Delsarte–Yudin bounds for 94 particles on the sphere S⁷ with the logarithmic repulsion −ln r

N = 94 classical particles lie on the unit sphere in ℝ⁸, and r is the chord between two. The energy E sums −ln r over all 4371 pairs, and E₀ is its minimum.

Bounds are rounded outwards (lower ones down, upper ones up). Gaps come from the printed bounds.

With t = x·y = 1 − r²/2, a pair has f(t) = −½ ln(2 − 2t). The zonal polynomials of S⁷ are P₁ = t, P₂ = (8t² − 1)/7, P₃ = (10t³ − 3t)/7, P₄ = (40t⁴ − 20t² + 1)/21, P₅ = (56t⁵ − 40t³ + 5t)/21, P₆ = (896t⁶ − 840t⁴ + 180t² − 5)/231, … By the addition theorem, each structure factor S_k = 1 + (1/47) Σ_pairs P_k(t) is a sum of squares. For h = Σ c_k P_k,
E = 4418 c₀ − 47 h(1) + Σ_pairs (f − h) + 47 Σ_(k≥1) c_k S_k,
so E₀ ≥ 4418 c₀ − 47 h(1) if h ≤ f and c₁, c₂, … ≥ 0.

Where should h touch f? The uniform moments are ⟨t^j⟩ = 0, 1/8, 0, 3/80, 0, 1/64, … If S₁ to S_m vanished, a particle's 93 partners would have Σ t^j = 94⟨t^j⟩ − 1 = −1, 43/4, −1, 101/40, −1, 15/32, … up to j = m. Rule m, the Gauss or Radau quadrature for these sums, puts w partners at each root t of a polynomial. As f's derivatives are nonnegative, its Hermite interpolant there is an h ≤ f. Each has c_k ≥ 0, and proves E₀ ≥ 47 Σ w f. The last column is the rule's own 1 + Σ w P_(m+1)(t), which no real configuration can make negative. All entries are calculated from the unrounded t and w.
m | polynomial | t (w) | f(t) | lower bound | S_(m+1)
1 | 93t + 1 | −0.011 (93) | −0.3519 | −1539 | −12
2 | (t + 1)(368t − 39) | −1 (9.82), 0.106 (83.18) | −0.6931, −0.2906 | −1455.8 | −12
3 | 340t² + 28t − 39 | −13/34 (42.35), 3/10 (50.65) | −0.5085, −0.1682 | −1412.63 | −2.3
4 | (t + 1)(390t² − 22t − 39) | −1 (1.58), −0.289 (48.87), 0.346 (42.56) | −0.6931, −0.4736, −0.1345 | −1408.11 | −1.2
5 | 250t³ + 140t² − 47t − 14 | −0.713 (6.67), −0.214 (48.09), 0.367 (38.23) | −0.6158, −0.4434, −0.1178 | −1407.060 | 2.0
At m = 6, the rule has a root outside (−1, 1). Rule 5 has S₇ = 2.4, S₈ = 0.11, S₉ = 0.30, S₁₀ = 1.4, S₁₁ = 1.2, and nothing negative up to k = 20, so by duality those degrees add nothing.

For an explicit h of degree 5, round the nodes to −0.7, −0.7, −0.2, −0.2, 0.4, 0.4 (doubled where h is tangent). Calculated unrounded and shown to 7 decimals, f's divided differences are
order 0: −0.6118877, −0.6118877, −0.4377344, −0.4377344, −0.0911608, −0.0911608
order 1: 0.2941176, 0.3483067, 0.4166667, 0.5776227, 0.8333333
order 2: 0.1083781, 0.1367199, 0.26826, 0.4261845
order 3: 0.0566837, 0.1195818, 0.2632075
order 4: 0.0571801, 0.1305688
order 5: 0.066717
h = −0.6118877 + 0.2941176(t + 0.7) + 0.1083781(t + 0.7)² + 0.0566837(t + 0.7)²(t + 0.2) + 0.0571801(t + 0.7)²(t + 0.2)² + 0.066717(t + 0.7)²(t + 0.2)²(t − 0.4)
= −0.3467474 + 0.4984854t + 0.2491224t² + 0.1842932t³ + 0.1505839t⁴ + 0.066717t⁵
= −0.3099602 + 0.562113 P₁ + 0.2838626 P₂ + 0.1623637 P₃ + 0.0790565 P₄ + 0.0250189 P₅.
Here f − h = (t + 0.7)²(t + 0.2)²(t − 0.4)² f⁽⁶⁾(ξ)/720 ≥ 0, h(1) = 0.80245 and E₀ ≥ −1407.12.

The best of 474 numerical descents has, numerically, 10 kinds of site, with t from −1 to 0.514. Its verified energy gives −1407.060 ≤ E₀ ≤ −1406.416. Random positions average −1347.73, so the correlation energy (the amount that the upper bound saves) is 58.69. Relative to the correlation energy, the gap is 226% at degree 1, 84% at 2, 11% at 3, 2.9% at 4 and 1.1% at 5.

Of the remaining gap of 0.644, Σ (f − h) supplies 96.3% (all shares are uncertified, and from unrounded values). Here the trial's pairs are assigned to the relaxed optimum's nearest shell in t:
r | partners, relaxed | partners, trial | share of gap
1.125 | 38.2 | 40.68 | 49.9%
1.558 | 48.1 | 49.62 | 26.7%
1.851 | 6.67 | 2.7 | 19.7%
The S_k supply 3.7%. Forbidding P_k at degree 5 adds the last column to the relative gap. A 0 means zero within the solvers' tolerance.
k | c_k | relaxed S_k | trial S_k | share of gap | loss
1 | 0.561 | 0 | 0 | 0% | 1700%
2 | 0.281 | 0 | 5.2×10⁻⁵ | 0.1% | 224%
3 | 0.158 | 0 | 0 | 0% | 73%
4 | 0.0745 | 0 | 0.0066 | 3.6% | 9.5%
5 | 0.0223 | 0 | 0 | 0% | 1.8%

No slack term can exceed the gap, so a ground state has every r ≥ 0.25 (by interval bounds on the last f − h; the trial's least is 0.986) and S₁ ≤ 0.644/(47c₁) ≤ 0.025, or |Σx| ≤ 1.6.